Bounds on the width of the lowest band of a planar rotor in the potential 3 cos φ + 4 cos 2φ + 12 cos 6φ

A planar rotor has H = (n − g)² + V in units of its rotational constant, with V = 3 cos φ + 4 cos 2φ + 12 cos 6φ and n = −i d/dφ on functions of period 2π. A flux of g quanta threads its ring. Bound the width of the lowest band, Δ, which is the ground energy at g = ½ minus that at g = 0.

Bounds, including derived ones, are rounded outwards (lower ones down, upper ones up). The relative width of Δ's interval comes from the printed numbers.

Gauging g away makes ψ periodic at g = 0 and antiperiodic at g = ½. Let E₀ be the lowest periodic level, and E₊ and E₋ the lowest even and odd antiperiodic ones, so that Δ = min(E₊, E₋) − E₀. In z = cos φ, V = 384z⁶ − 576z⁴ + 224z² + 3z − 16. Each of these states has the sign of a known function G, so μₜ = ∫zᵗ Gψ dφ are moments of a positive measure (Handy and Bessis). Write (H − E)Gh = GR, with primes for d/dz. Then ∫GRψ = 0 for h = zᵗ is their recursion, and their Hankel minors are nonnegative.
For E₀, with G = 1 and μ₀ = 1:
  R = (z² − 1)h″ + zh′ + (384z⁶ − 576z⁴ + 224z² + 3z − 16 − E)h
  384μₜ₊₆ − 576μₜ₊₄ + 224μₜ₊₂ + 3μₜ₊₁ + [(t + 4)(t − 4) − E]μₜ − t(t − 1)μₜ₋₂ = 0
  μ₆ = (16 + E − 3μ₁ − 224μ₂ + 576μ₄)/384
  μ₇ = (15μ₁ + Eμ₁ − 3μ₂ − 224μ₃ + 576μ₅)/384
  μ₈ = (52 + 3E − 9μ₁ − 648μ₂ + 2Eμ₂ − 6μ₃ + 1280μ₄)/768
  μ₄μ₆ − μ₅² = (16μ₄ + Eμ₄ − 3μ₁μ₄ − 224μ₂μ₄ + 576μ₄² − 384μ₅²)/384 ≥ 0
For E₊, with G = cos(φ/2) and μ₀ = 1:
  R = (z² − 1)h″ + (2z − 1)h′ + (384z⁶ − 576z⁴ + 224z² + 3z − 15.75 − E)h
  384μₜ₊₆ − 576μₜ₊₄ + 224μₜ₊₂ + 3μₜ₊₁ + [0.25(2t + 9)(2t − 7) − E]μₜ − tμₜ₋₁ − t(t − 1)μₜ₋₂ = 0
  μ₆ = (63 + 4E − 12μ₁ − 896μ₂ + 2304μ₄)/1536
  μ₇ = (4 + 55μ₁ + 4Eμ₁ − 12μ₂ − 896μ₃ + 2304μ₅)/1536
  μ₈ = (205 + 12E − 20μ₁ − 2610μ₂ + 8Eμ₂ − 24μ₃ + 5120μ₄)/3072
  μ₄μ₆ − μ₅² = (63μ₄ + 4Eμ₄ − 12μ₁μ₄ − 896μ₂μ₄ + 2304μ₄² − 1536μ₅²)/1536 ≥ 0
For E₋, with G = sin(φ/2) and μ₀ = 1:
  R = (z² − 1)h″ + (2z + 1)h′ + (384z⁶ − 576z⁴ + 224z² + 3z − 15.75 − E)h
  384μₜ₊₆ − 576μₜ₊₄ + 224μₜ₊₂ + 3μₜ₊₁ + [0.25(2t + 9)(2t − 7) − E]μₜ + tμₜ₋₁ − t(t − 1)μₜ₋₂ = 0
  μ₆ = (63 + 4E − 12μ₁ − 896μ₂ + 2304μ₄)/1536
  μ₇ = (−4 + 55μ₁ + 4Eμ₁ − 12μ₂ − 896μ₃ + 2304μ₅)/1536
  μ₈ = (205 + 12E − 52μ₁ − 2610μ₂ + 8Eμ₂ − 24μ₃ + 5120μ₄)/3072
  μ₄μ₆ − μ₅² = (63μ₄ + 4Eμ₄ − 12μ₁μ₄ − 896μ₂μ₄ + 2304μ₄² − 1536μ₅²)/1536 ≥ 0

An h with R > 0 contradicts this, and so excludes E. The table has the best bounds found as more moments are used, each with an exactly checked h. Diagonalization guides the search for E.

moments up to | E₀ | E₊ | E₋ | Δ | seconds
z⁶ | [−16.04, 19.14] | [−15.77, 19.41] | [−15.79, 19.31] | ≤ 35.4 | 0.1
z⁸ | [−14.35, 12.13] | [−14.24, 12.70] | [−14.21, 10.20] | ≤ 24.6 | 0.1
z¹⁰ | [−13.15, 9.70] | [−9.62, 9.91] | [−13.40, 9.81] | ≤ 23.0 | 0.2
z¹² | [−7.21, 3.69] | [−7.02, 4.08] | [−7.10, −0.02] | ≤ 7.19 | 0.2
z¹⁶ | [−5.61, −2.82] | [−5.14, −3.02] | [−5.67, −2.71] | ≤ 2.59 | 0.3
z²⁰ | [−4.31, −4.09] | [−4.20, −3.98] | [−4.32, −4.07] | ≤ 0.24 | 0.4
z²⁴ | [−4.212, −4.192] | [−4.104, −4.082] | [−4.209, −4.186] | ≤ 0.026 | 0.6
z²⁸ | [−4.2033, −4.2012] | [−4.0939, −4.0925] | [−4.1985, −4.1963] | [0.0027, 0.0070] | 0.9
z³² | [−4.202269, −4.202214] | [−4.093236, −4.093183] | [−4.197453, −4.197388] | [0.004761, 0.004881] | 1
z⁴⁰ | [−4.20224154, −4.20224140] | [−4.09320942, −4.09320932] | [−4.19742110, −4.19742094] | [0.0048203, 0.0048206] | 2

The last interval for Δ has a width of 6.2×10⁻⁵ times its midpoint. At g = ½ the ground state is odd about φ = 0 in this gauge, and the first excitation energy lies in [0.10421152, 0.10421178].

The same method gives Δ as the moment of inertia is scaled, with V and the unit of energy kept. The factor 3 is left out, as Δ was not enclosed there.

factor | Δ
0.5 | [0.0593012, 0.0593074]
1 | [0.0048203, 0.0048206]
2 | [0.0000402, 0.0000432]